Eight pairs in 24 random-matrix levels, with constant pairing

A grain has 24 twofold levels at ε₁, …, ε₂₄ = 0, 0.8, 2.7, 3.5, 4.6, 5.4, 6.9, 7.9, 8.5, 9, 10.3, 10.5, 12, 12.8, 13.7, 14.7, 16, 16.6, 18.1, 19, 19.3, 21.7, 22.5, 23. With b_i† creating a pair in level i and n_i = b_i†b_i = 0 or 1, H = Σ 2ε_i n_i − Σ G_ij b_i†b_j, where G_ij = 0.3 for all i and j. Bound the lowest energy E of 16 electrons that are all paired (735,471 states).

Bounds are rounded outwards (lower ones down, upper ones up). Gaps come from the printed numbers.

The best single filling of eight levels gives E ≤ 63.6 − 2.4 = 61.2. Second-order perturbation theory lowers that by 0.3²/1.2 + 0.3²/2.2 + 0.3²/3.2 + 0.3²/4.2 + … (128 terms) ≈ 0.774, to 60.426, which the bounds below show to be over E. ⟨H⟩ is linear in the positive matrix P_ij = ⟨b_i†b_j⟩ of trace 8, and a single pair's energies are ≥ −0.59, 1.23, 4.91, 6.64, …, so E ≥ 8·(−0.59) = −4.72. Yang's cap of 8·17/24 = 17/3 on P's eigenvalues gives E ≥ (17/3)·(−0.59) + (7/3)·1.23 ≥ −0.48.

Projected BCS gives E ≤ 59.607, a gain of 1.593 on the single filling, and gaps are shares of that. Minimizing ⟨H⟩ under more and more conditions that every state obeys (⪰ 0 marks a Gram matrix) gives lower bounds:
(1) P ⪰ 0, ⟨n_i⟩ ≤ 1 and Σ⟨n_i⟩ = 8 (300 moments, 0.1 s): E ≥ 35.247, gap 1529%. This optimum has |P(1,2)| = 1.00, above √((1 − ⟨n₁⟩)(1 − ⟨n₂⟩)) = √((1 − 1.00)(1 − 1.00)), which (2) forbids.
(2) Holes, ⟨b_i b_j†⟩ ⪰ 0 (300 moments, 0.1 s): E ≥ 58.936, gap 42%.
(3) Positive density matrices for all 276 sets of two levels (576 moments, 0.9 s): E ≥ 58.936, no gain to these digits.
(4) ⟨n_i n_j⟩ ⪰ 0 and Σ_j ⟨n_i n_j⟩ = 8⟨n_i⟩ (576 moments, 1 s): E ≥ 59.349, gap 16%. This optimum violates (5), with the eigenvalue −0.0051 at k = 9.
(5) The 48 matrices ⟨m b_i†b_j + (1 − m) b_j b_i†⟩ ⪰ 0, with m = n_k or 1 − n_k and i, j ≠ k (576 moments, 2 s): E ≥ 59.350, gap 16%.
At (5), dropping (2) gives 59.329, (3) gives 58.941 and (4) gives 59.184.

Some of the moments at some of these optima (uncertified), beside the trial states':
optimum | (1) | (2) | (4) | projected BCS
⟨n₁⟩ | 1.00 | 0.99 | 0.99 | 0.99
⟨n₅⟩ | 1.00 | 0.93 | 0.97 | 0.97
⟨n₆⟩ | 1.00 | 0.89 | 0.95 | 0.96
⟨n₇⟩ | 0.81 | 0.64 | 0.88 | 0.89
⟨n₈⟩ | 0.33 | 0.55 | 0.67 | 0.72
⟨n₉⟩ | 0.23 | 0.45 | 0.25 | 0.21
⟨n₁₀⟩ | 0.17 | 0.30 | 0.14 | 0.13
⟨n₁₁⟩ | 0.10 | 0.09 | 0.05 | 0.05
⟨n₁₂⟩ | 0.09 | 0.08 | 0.04 | 0.04
⟨n₂₄⟩ | 0.01 | 0.003 | 0.002 | 0.002
P(8,1) | 0.58 | 0.07 | 0.04 | 0.04
P(8,7) | 0.52 | 0.40 | 0.15 | 0.16
P(8,9) | 0.27 | 0.49 | 0.37 | 0.29
P(8,10) | 0.24 | 0.39 | 0.25 | 0.23
P(8,24) | 0.05 | 0.04 | 0.03 | 0.03
P's top eigenvalue | 8.00 | 2.46 | 1.65 | 1.58

In all, E is 59.350 to 59.607, with the lower bound from step (5), whose own certificate isn't printed. Other sectors are bounded by separate runs of step (5) and of the trial states. A single electron added to level 9 blocks it and brings ε = 8.5, for an energy of 68.521 to 68.656, while 8 pairs have 59.350 to 59.607 and 9 have 75.883 to 76.163. The first minus the mean of the other two, an odd–even difference, is 0.636 to 1.040, so an unpaired electron in this level costs energy.